A sum of squares for three coupled anharmonic coordinates

(a) A particle in three dimensions has H = −∇² + V with V = x⁴ + 9x²y² + y²z²/2 + 4z⁴ + y²/4 + 9z² (ħ²/2m = 1). E₀ is its lowest energy. Enclose E₀ between a sum of squares and a Gaussian.
(b) As in (a), with V = x⁴ + 9x²y² + y²z²/2 + 4z⁴ + y²/2 + 9z².
(c) As in (a), with V = x⁴ + 9x²y² + y²z²/2 + 4z⁴ + 4y² + 9z².

Bounds are rounded outwards (lower ones down, upper ones up). Gaps and percentages come from the rounded numbers as printed.

(a) For any real vector field W, H = ΣAᵢ†Aᵢ + U with Aᵢ = ∂ᵢ + Wᵢ and U = V + div W − |W|². So E₀ ≥ min U.

W = (x/2, y/2, z/2) has div W = 3/2 and |W|² = x²/4 + y²/4 + z²/4, so
  U = x⁴ + 9x²y² + y²z²/2 + 4z⁴ − x²/4 + 35z²/4 + 3/2
    = (x² − z²/2 − 1/8)² + (15/4)(z² − 1/20)² + 9x²y² + x²z² + y²z²/2 + 9z² + 59/40
and E₀ ≥ 59/40 > 1.47.

W = (x, y/2, 3z) has div W = 9/2 and |W|² = x² + y²/4 + 9z², so
  U = x⁴ + 9x²y² + y²z²/2 + 4z⁴ − x² + 9/2
    = (x² − 1/2)² + 4z⁴ + 9x²y² + y²z²/2 + 17/4
and E₀ ≥ 17/4 = 4.25.

Upper bound. Let ψ² be Gaussian with variances (α, β, δ) and mean 0, so that its kinetic energy is 1/(4α) + 1/(4β) + 1/(4δ). Here ⟨V⟩ = 3α² + 9αβ + βδ/2 + 12δ² + β/4 + 9δ. With α = 1/4, β = 1/4 and δ = 1/8, E₀ ≤ (1 + 1 + 2) + (3/16 + 9/16 + 1/64 + 3/16 + 1/16 + 9/8) = 393/64 < 6.15.

So 4.25 ≤ E₀ ≤ 6.15, a gap of 32% of the zero-point energy. Numerically (uncertified) E₀ ≈ 5.965. On the same scale the lower bounds 1.47 and 4.25 miss it by 75% and 29%, and the upper by 3.1%.

(b) W = (2x/3, 2y/3, 2z/3) has div W = 2 and |W|² = 4x²/9 + 4y²/9 + 4z²/9, so
  U = x⁴ + 9x²y² + y²z²/2 + 4z⁴ − 4x²/9 + y²/18 + 77z²/9 + 2
    = (x² − z² − 2/9)² + 3(z² + 1/54)² + 9x²y² + 2x²z² + y²z²/2 + y²/18 + 8z² + 1895/972
and E₀ ≥ 1895/972 > 1.94.

W = (x, 2y/3, 10z/3) has div W = 5 and |W|² = x² + 4y²/9 + 100z²/9, so
  U = x⁴ + 9x²y² + y²z²/2 + 4z⁴ − x² + y²/18 − 19z²/9 + 5
    = (x² − 1/2)² + 4(z² − 19/72)² + 9x²y² + y²z²/2 + y²/18 + 5795/1296
and E₀ ≥ 5795/1296 > 4.47.

Upper bound. Here ⟨V⟩ = 3α² + 9αβ + βδ/2 + 12δ² + β/2 + 9δ. With α = 1/4, β = 1/4 and δ = 1/8, E₀ ≤ (1 + 1 + 2) + (3/16 + 9/16 + 1/64 + 3/16 + 1/8 + 9/8) = 397/64 < 6.21.

So 4.47 ≤ E₀ ≤ 6.21, a gap of 29% of the zero-point energy. Numerically (uncertified) E₀ ≈ 6.050. On the same scale the lower bounds 1.94 and 4.47 miss it by 68% and 26%, and the upper by 2.6%.

(c) W = (3x/2, 3y/2, 3z/2) has div W = 9/2 and |W|² = 9x²/4 + 9y²/4 + 9z²/4, so
  U = x⁴ + 9x²y² + y²z²/2 + 4z⁴ − 9x²/4 + 7y²/4 + 27z²/4 + 9/2
    = (x² − z²/2 − 9/8)² + (15/4)(z² − 1/20)² + 9x²y² + x²z² + y²z²/2 + 7y²/4 + 6z² + 129/40
and E₀ ≥ 129/40 > 3.22.

W = (x, 2y, 10z/3) has div W = 19/3 and |W|² = x² + 4y² + 100z²/9, so
  U = x⁴ + 9x²y² + y²z²/2 + 4z⁴ − x² − 19z²/9 + 19/3
    = (x² − 1/2)² + 4(z² − 19/72)² + 9x²y² + y²z²/2 + 7523/1296
and E₀ ≥ 7523/1296 > 5.80.

Upper bound. Here ⟨V⟩ = 3α² + 9αβ + βδ/2 + 12δ² + 4β + 9δ. With α = 3/10, β = 1/5 and δ = 3/20, E₀ ≤ (5/6 + 5/4 + 5/3) + (27/100 + 27/50 + 3/200 + 27/100 + 4/5 + 27/20) = 1399/200 < 7.00.

So 5.80 ≤ E₀ ≤ 7.00, a gap of 17% of the zero-point energy. Numerically (uncertified) E₀ ≈ 6.924. On the same scale the lower bounds 3.22 and 5.80 miss it by 53% and 16%, and the upper by 1.1%.